A lower bound worked in full for triplet CNC⁻ with C1–N at 2.1 Å, (4e, 4o)

The model geometry, chosen for the triplet, is linear, with these bond lengths in Å: each C–N 1.26. From there C1–N is set to 2.1 Å, the pieces moving rigidly. H is the Coulomb Hamiltonian of 4 electrons in the 4 natural orbitals of a ³A₂ CASSCF/cc-pVDZ solution, with 8 inner orbitals (6 a₁, 1 b₁, 1 b₂) kept full.

Orbitals (C2v labels; main atomic weights):
1 (a₁): σ(C1–N); N 2p 48%, N 2s 33%
2 (b₁), 3 (b₂): C1 2pπ
4 (a₁): σ*(C1–N); C1 2p 56%, N 2p 11%, non-valence 29%

With E_pq = Σ_σ a†_pσ a_qσ, and leaving out the constant energy of the nuclei and inner orbitals, H = Σ h_pq E_pq + ½ Σ (pq|rs)(E_pq E_rs − δ_qr E_ps). The integrals below, rounded to whole millihartrees (mEh), define this finite model, whose lower bounds say nothing about the continuum. Those not related to them by permutation symmetry are zero.
h₁₁ = −1579, h₂₂ = −1254, h₃₃ = −1254, h₄₄ = −923, h₁₄ = 86
(11|11) = 638, (22|22) = 554, (33|33) = 554, (44|44) = 545, (11|22) = 304, (11|33) = 304, (11|44) = 552, (22|33) = 498, (22|44) = 383, (33|44) = 383
(12|12) = 6, (13|13) = 6, (14|14) = 153, (23|23) = 28, (24|24) = 15, (34|34) = 15
(11|14) = −182, (12|24) = 7, (13|34) = 7, (14|22) = 55, (14|33) = 55, (14|44) = −119

Enclose its lowest triplet energy E by a trial state and a certificate short enough to check.

Energy bounds are rounded outwards (lower ones down, upper ones up), and floors on eigenvalues and the certificate's constant are rounded down. Gaps come from the printed energies.

The determinant Φ with occupations |2110⟩ and parallel open spins has E₀ = 2h₁₁ + h₂₂ + h₃₃ + (11|11) + 2(11|22) + 2(11|33) + (22|33) − (12|12) − (13|13) − (23|23) = −3354. These orthogonal functions have its spin:
E₄₁²Φ/2, with coupling to Φ (14|14) = 153, lies −2h₁₁ + 2h₄₄ − (11|11) + (44|44) − 2(11|22) − 2(11|33) + 2(22|44) + 2(33|44) + (12|12) + (13|13) − (24|24) − (34|34) = 1517 above it
On Φ and these, H − E₀ has the lower triangle [0; 153, 1517]. The coefficients 1, −0.1 give E ≤ −3354 − 15.43/1.01 ≤ −3369.27. Full CI, which is numerically exact, gives E ≤ −3369.666, so the correlation energy E₀ − E is 15.666 mEh.

On 4 electrons, H is a sum over pairs of K = (h + h′)/3 + v, where h and h′ act on the pair's two electrons and v is their repulsion. A triplet has on average 2 singlet and 4 triplet pairs. Each costs at least K's lowest eigenvalue for its spin (the D condition). The normalized pair 11 has 2×(−1579)/3 + 638 = −414.7, and 12 has (−1579 − 1254)/3 + 304 ± 6. Here are K's blocks, as rounded lower triangles, each with a floor on its eigenvalues that was proved by exact elimination.
Singlet 11, 14, 22, 33, 44: [−414.7; −216.8, −129.0; 6.0, 9.9, −282.0; 6.0, 9.9, 28.0, −282.0; 153.0, −127.8, 15.0, 15.0, −70.3] ≥ −545.2
Singlet 12, 24: [−634.3; 90.7, −327.7] ≥ −659.2
Singlet 13, 34: [−634.3; 90.7, −327.7] ≥ −659.2
Singlet 23: −310.0
Triplet 12, 24: [−646.3; −76.7, −357.7] ≥ −665.5
Triplet 13, 34: [−646.3; −76.7, −357.7] ≥ −665.5
Triplet 14: −435.0
Triplet 23: −366.0
So E ≥ −2×659.2 − 4×665.5 = −3980.4, a gap of 3898% of the correlation energy.

Holes give the Q condition. The full shell has the Fock elements F₁₁ = −1579 + 638 + 2×304 − 6 + 2×304 − 6 + 2×552 − 153 = 1214, F₂₂ = −1254 + 554 + 2×304 − 6 + 2×498 − 28 + 2×383 − 15 = 1621, F₃₃ = −1254 + 554 + 2×304 − 6 + 2×498 − 28 + 2×383 − 15 = 1621, F₄₄ = −923 + 545 + 2×552 − 153 + 2×383 − 15 + 2×383 − 15 = 2075 and F₁₄ = −9, and the energy tr(h + F) = 1521. Its 4 holes have −F for h and the same repulsion, and form 2 singlet and 4 triplet pairs.
Singlet 11, 14, 22, 33, 44: [−171.3; −253.1, −391.3; 6.0, 9.9, −526.7; 6.0, 9.9, 28.0, −526.7; 153.0, −164.0, 15.0, 15.0, −838.3] ≥ −901.1
Singlet 12, 24: [−635.0; 65.0, −834.0] ≥ −853.4
Singlet 13, 34: [−635.0; 65.0, −834.0] ≥ −853.4
Singlet 23: at least −554.7
Triplet 12, 24: [−647.0; −51.0, −864.0] ≥ −875.4
Triplet 13, 34: [−647.0; −51.0, −864.0] ≥ −875.4
Triplet 14: at least −697.4
Triplet 23: at least −610.7
So E ≥ 1521 − 2×901.1 − 4×875.4 = −3782.8, a gap of 2637%.

Subtracting squares first does better. Let γ_pq = ⟨E_pq⟩ and Γ_pq,rs = Σ_στ ⟨a†_pσ a†_qτ a_sτ a_rσ⟩ = Γ_qp,sr = Γ_rs,pq in a real state, so that ⟨H⟩ = Σ h_pq γ_pq + ½ Σ (pr|qs) Γ_pq,rs. ‖B‖² is ⟨B†B⟩ summed over any spin components, P†_pq = a†_p↑a†_q↓ + a†_q↑a†_p↓ (one term if p = q), and σ_pq = a†_p σ a_q with Pauli's matrices.
s₁ = ‖P†₁₁ − 0.73P†₁₄ + 0.1P†₄₄‖² = 2.0758 − 1.5329γ₁₁ − 0.5429γ₄₄ + 1.606γ₁₄ + 0.5Γ₁₁,₁₁ + 0.5329Γ₁₄,₁₄ + 0.5329Γ₁₄,₄₁ + 0.005Γ₄₄,₄₄ − 1.46Γ₁₁,₁₄ + 0.1Γ₁₁,₄₄ − 0.146Γ₁₄,₄₄
s₂ = ‖P†₁₄ + 0.72P†₁₁ + 0.07P†₄₄‖² = 2.5233 − 1.5184γ₁₁ − 1.0049γ₄₄ − 1.58γ₁₄ + 0.2592Γ₁₁,₁₁ + Γ₁₄,₁₄ + Γ₁₄,₄₁ + 0.00245Γ₄₄,₄₄ + 1.44Γ₁₁,₁₄ + 0.0504Γ₁₁,₄₄ + 0.14Γ₁₄,₄₄
s₃ = ‖σ₁₄ − 0.1σ₄₁ − 0.03σ₂₂ − 0.03σ₃₃‖² = 0.03γ₁₁ + 0.0027γ₂₂ + 0.0027γ₃₃ + 3γ₄₄ − 2.02Γ₁₄,₁₄ − 1.01Γ₁₄,₄₁ − 0.0027Γ₂₂,₂₂ − 0.0018Γ₂₃,₂₃ − 0.0036Γ₂₃,₃₂ − 0.0027Γ₃₃,₃₃ + 0.6Γ₁₁,₄₄ + 0.108Γ₁₂,₂₄ + 0.054Γ₁₂,₄₂ + 0.108Γ₁₃,₃₄ + 0.054Γ₁₃,₄₃
s₄ = ‖P†₁₁ + 0.97P†₃₃‖² = 1.9409 − γ₁₁ − 0.9409γ₃₃ + 0.5Γ₁₁,₁₁ + 0.47045Γ₃₃,₃₃ + 0.97Γ₁₁,₃₃
s₅ = ‖P†₁₁ + 0.97P†₂₂‖² = 1.9409 − γ₁₁ − 0.9409γ₂₂ + 0.5Γ₁₁,₁₁ + 0.47045Γ₂₂,₂₂ + 0.97Γ₁₁,₂₂

In ⟨H⟩ − 421.1s₁ − 123.9s₂ − 127s₃ − 4.2s₄ − 4.2s₅, these coefficients change:
constant: −2.0758×421.1 − 2.5233×123.9 − 1.9409×4.2 − 1.9409×4.2 ≥ −1203.06
γ₁₁: −1579 + 1.5329×421.1 + 1.5184×123.9 − 0.03×127 + 4.2 + 4.2 ≈ −740.78
γ₂₂: −1254 − 0.0027×127 + 0.9409×4.2 ≈ −1250.39
γ₃₃: −1254 − 0.0027×127 + 0.9409×4.2 ≈ −1250.39
γ₄₄: −923 + 0.5429×421.1 + 1.0049×123.9 − 3×127 ≈ −950.88
γ₁₄: 172 − 1.606×421.1 + 1.58×123.9 ≈ −308.52
Γ₁₁,₁₁: 319 − 0.5×421.1 − 0.2592×123.9 − 0.5×4.2 − 0.5×4.2 ≈ 72.14
Γ₁₄,₁₄: 552 − 0.5329×421.1 − 123.9 + 2.02×127 ≈ 460.24
Γ₁₄,₄₁: 153 − 0.5329×421.1 − 123.9 + 1.01×127 ≈ −67.03
Γ₂₂,₂₂: 277 + 0.0027×127 − 0.47045×4.2 ≈ 275.37
Γ₂₃,₂₃: 498 + 0.0018×127 ≈ 498.23
Γ₂₃,₃₂: 28 + 0.0036×127 ≈ 28.46
Γ₃₃,₃₃: 277 + 0.0027×127 − 0.47045×4.2 ≈ 275.37
Γ₄₄,₄₄: 272.5 − 0.005×421.1 − 0.00245×123.9 ≈ 270.09
Γ₁₁,₁₄: −364 + 1.46×421.1 − 1.44×123.9 = 72.39
Γ₁₁,₂₂: 6 − 0.97×4.2 ≈ 1.93
Γ₁₁,₃₃: 6 − 0.97×4.2 ≈ 1.93
Γ₁₁,₄₄: 153 − 0.1×421.1 − 0.0504×123.9 − 0.6×127 ≈ 28.45
Γ₁₂,₂₄: 14 − 0.108×127 ≈ 0.28
Γ₁₂,₄₂: 110 − 0.054×127 ≈ 103.14
Γ₁₃,₃₄: 14 − 0.108×127 ≈ 0.28
Γ₁₃,₄₃: 110 − 0.054×127 ≈ 103.14
Γ₁₄,₄₄: −238 + 0.146×421.1 − 0.14×123.9 ≈ −193.87
Sharing each, unrounded, among its equal moments gives new integrals, and a new K.
Singlet 11, 14, 22, 33, 44: [−349.58; −21.53, −170.68; 1.93, 9.90, −282.86; 1.93, 9.90, 28.00, −282.86; 28.45, −209.80, 15.00, 15.00, −93.74] ≥ −353.30
Singlet 12, 24: [−353.72; 0.29, −335.76] ≥ −353.73
Singlet 13, 34: [−353.72; 0.29, −335.76] ≥ −353.73
Singlet 23: at least −306.91
Triplet 12, 24: [−365.72; −0.01, −365.76] ≥ −365.77
Triplet 13, 34: [−365.72; −0.01, −365.76] ≥ −365.77
Triplet 14: at least −36.62
Triplet 23: at least −363.83
So E ≥ −1203.06 − 2×353.73 − 4×365.77 = −3373.60, a gap of 25%, and with the short trial state −3373.60 ≤ E ≤ −3369.27.

What each square buys, with the weights optimized afresh each time:
square | E ≥ with those up to it | E ≥ with all but it
s₁ | −3524.8 | −3862
s₂ | −3479.3 | −3497.2
s₃ | −3376.9 | −3456.5
s₄ | −3376.9 | −3376.9
s₅ | −3372.5 | −3376.9

A semidefinite program over all squares of aa, a†a† and a†a (DQG) certifies −3369.895 (a gap of 1.5%, in 0.07 s). Adding T1 and T2′, the sums of two squares of cubic operators whose three-electron terms cancel, gives −3369.667 (exact but for rounding).